Frustrating spins 3/2 and 5/2 on a pair of edge-sharing tetrahedra

Sites 1, 2 have spin s = 3/2; sites 3, 4, 5, 6 have spin s = 5/2. H = Σ J Sᵢ·Sⱼ over 11 bonds:
J = 4 on 1–3, 1–4, 1–5, 1–6
J = 1 on 2–3, 2–4, 2–5, 2–6
J = x on 1–2, 3–4, 5–6
As x rises from 0, bound the first point x* at which the ground state's total spin changes.

Bounds are rounded outwards (lower ones down, upper ones up), and the intercepts and slopes of the states' lines are rounded up. Percentages come from the printed bounds.

Write H = A + xB. For x ≤ 0, Lieb–Mattis applies to the sublattices {1,2} and {3,4,5,6}, of spins 2×3/2 = 3 and 4×5/2 = 10, so S = 7. Let E be the lowest energy with S = 7, and F that of the other 13 sectors. Certified diagonalization (0.1 s) gives, at x = 0:
S | multiplets | energy ≥ | slope ⟨B⟩ ≤
3 | 324 | −52.501 | −3.249
4 | 328 | −60.001 | 0.751
5 | 296 | −67.501 | 4.751
6 | 240 | −75.001 | 9.751
7 | 176 | −82.501 | 14.751
8 | 116 | −73.313 | 13.637
9 | 68 | −62.933 | 12.302
10 | 35 | −51.339 | 10.698
The 6 sectors left out have energy ≥ −45.001.

Split B into solvable pieces:
  S₁·S₂ ≥ −(3/2)×(3/2 + 1) = −3.75
  S₃·S₄ ≥ −(5/2)×(5/2 + 1) = −8.75; likewise S₅·S₆
So B ≥ −3.75 − 2×8.75 = −21.25. By Weyl, F ≥ −75.001 − 21.25x while E's state at x = 0 gives E ≤ −82.499 + 14.751x, so x* ≥ 7.498/36.001 ≥ 0.208.

E and F are concave, so they lie above their chords and below their states' lines ⟨A⟩ + x⟨B⟩. The spin holds while one of E's lines is under F's chords, and has changed once one of F's lines is under E's chords. A coarse scan first finds the spin changed at x = 2, so start there.
x = 2: E ≥ −53.001 with line −82.499 + 14.751x, and F ≥ −59.001 (S = 3) with line −52.499 − 3.249x.
  −82.499 + 14.751x minus F's chord is −7.498 at 0 and 6.004 at 2, so x* ≥ 2×7.498/13.502 ≥ 1.11.
  S = 6's line from x = 0, −74.999 + 9.751x, minus E's chord is 7.502 at 0 and −2.496 at 2, so x* ≤ 2×7.502/9.998 ≤ 1.51.
x = 1.3: E ≥ −63.326 with line −82.499 + 14.751x, and F ≥ −62.326 (S = 6) with line −74.999 + 9.751x.
  [0, 1.3] is safe: at worst, at 1.3, −63.322 < −62.326.
  −82.499 + 14.751x minus F's chord is −0.9967 at 1.3 and 6.004 at 2, so x* ≥ 1.3 + 0.7×0.9967/7.0007 ≥ 1.39.
x = 1.55: E ≥ −59.638 with line −82.499 + 14.751x, and F ≥ −60.138 (S = 5) with line −67.499 + 4.751x.
  −82.499 + 14.751x minus F's chord is −0.9967 at 1.3 and 0.50305 at 1.55, so x* ≥ 1.3 + 0.25×0.9967/1.49975 ≥ 1.466.
  −67.499 + 4.751x minus E's chord is 2.0033 at 1.3 and −0.49695 at 1.55, so x* ≤ 1.3 + 0.25×2.0033/2.50025 ≤ 1.501.
x = 1.48: E ≥ −60.671 with line −82.499 + 14.751x, and F ≥ −60.571 (S = 6) with line −74.999 + 9.751x.
  [1.3, 1.48] is safe: at worst, at 1.48, −60.667 < −60.571.
  −82.499 + 14.751x minus F's chord is −0.09652 at 1.48 and 0.50305 at 1.55, so x* ≥ 1.48 + 0.07×0.09652/0.59957 ≥ 1.4912.
  −67.499 + 4.751x minus E's chord is 0.20348 at 1.48 and −0.49695 at 1.55, so x* ≤ 1.48 + 0.07×0.20348/0.70043 ≤ 1.5004.
x = 1.505: E ≥ −60.3013 with line −82.4999 + 14.7501x, and F ≥ −60.3513 (S = 5) with line −67.4999 + 4.7501x.
  −82.4999 + 14.7501x minus F's chord is −0.098752 at 1.48 and 0.0503005 at 1.505, so x* ≥ 1.48 + 0.025×0.098752/0.1490525 ≥ 1.4965.
  −67.4999 + 4.7501x minus E's chord is 0.201248 at 1.48 and −0.0496995 at 1.505, so x* ≤ 1.48 + 0.025×0.201248/0.2509475 ≤ 1.5001.

So 1.4965 ≤ x* ≤ 1.5001. The width is 0.24% of the lower end, and Weyl's bound reached 14% of that end. To first order in x, S = 5 would cross at (−67.501 + 82.501)/(14.751 − 4.751) ≈ 1.50. Classical spins start to cant near 1.50. Further diagonalization finds a ground state with S = 5 at x = 1.51; S = 3 at x = 2; S = 2 at x = 3; S = 0 at x = 5 and 10.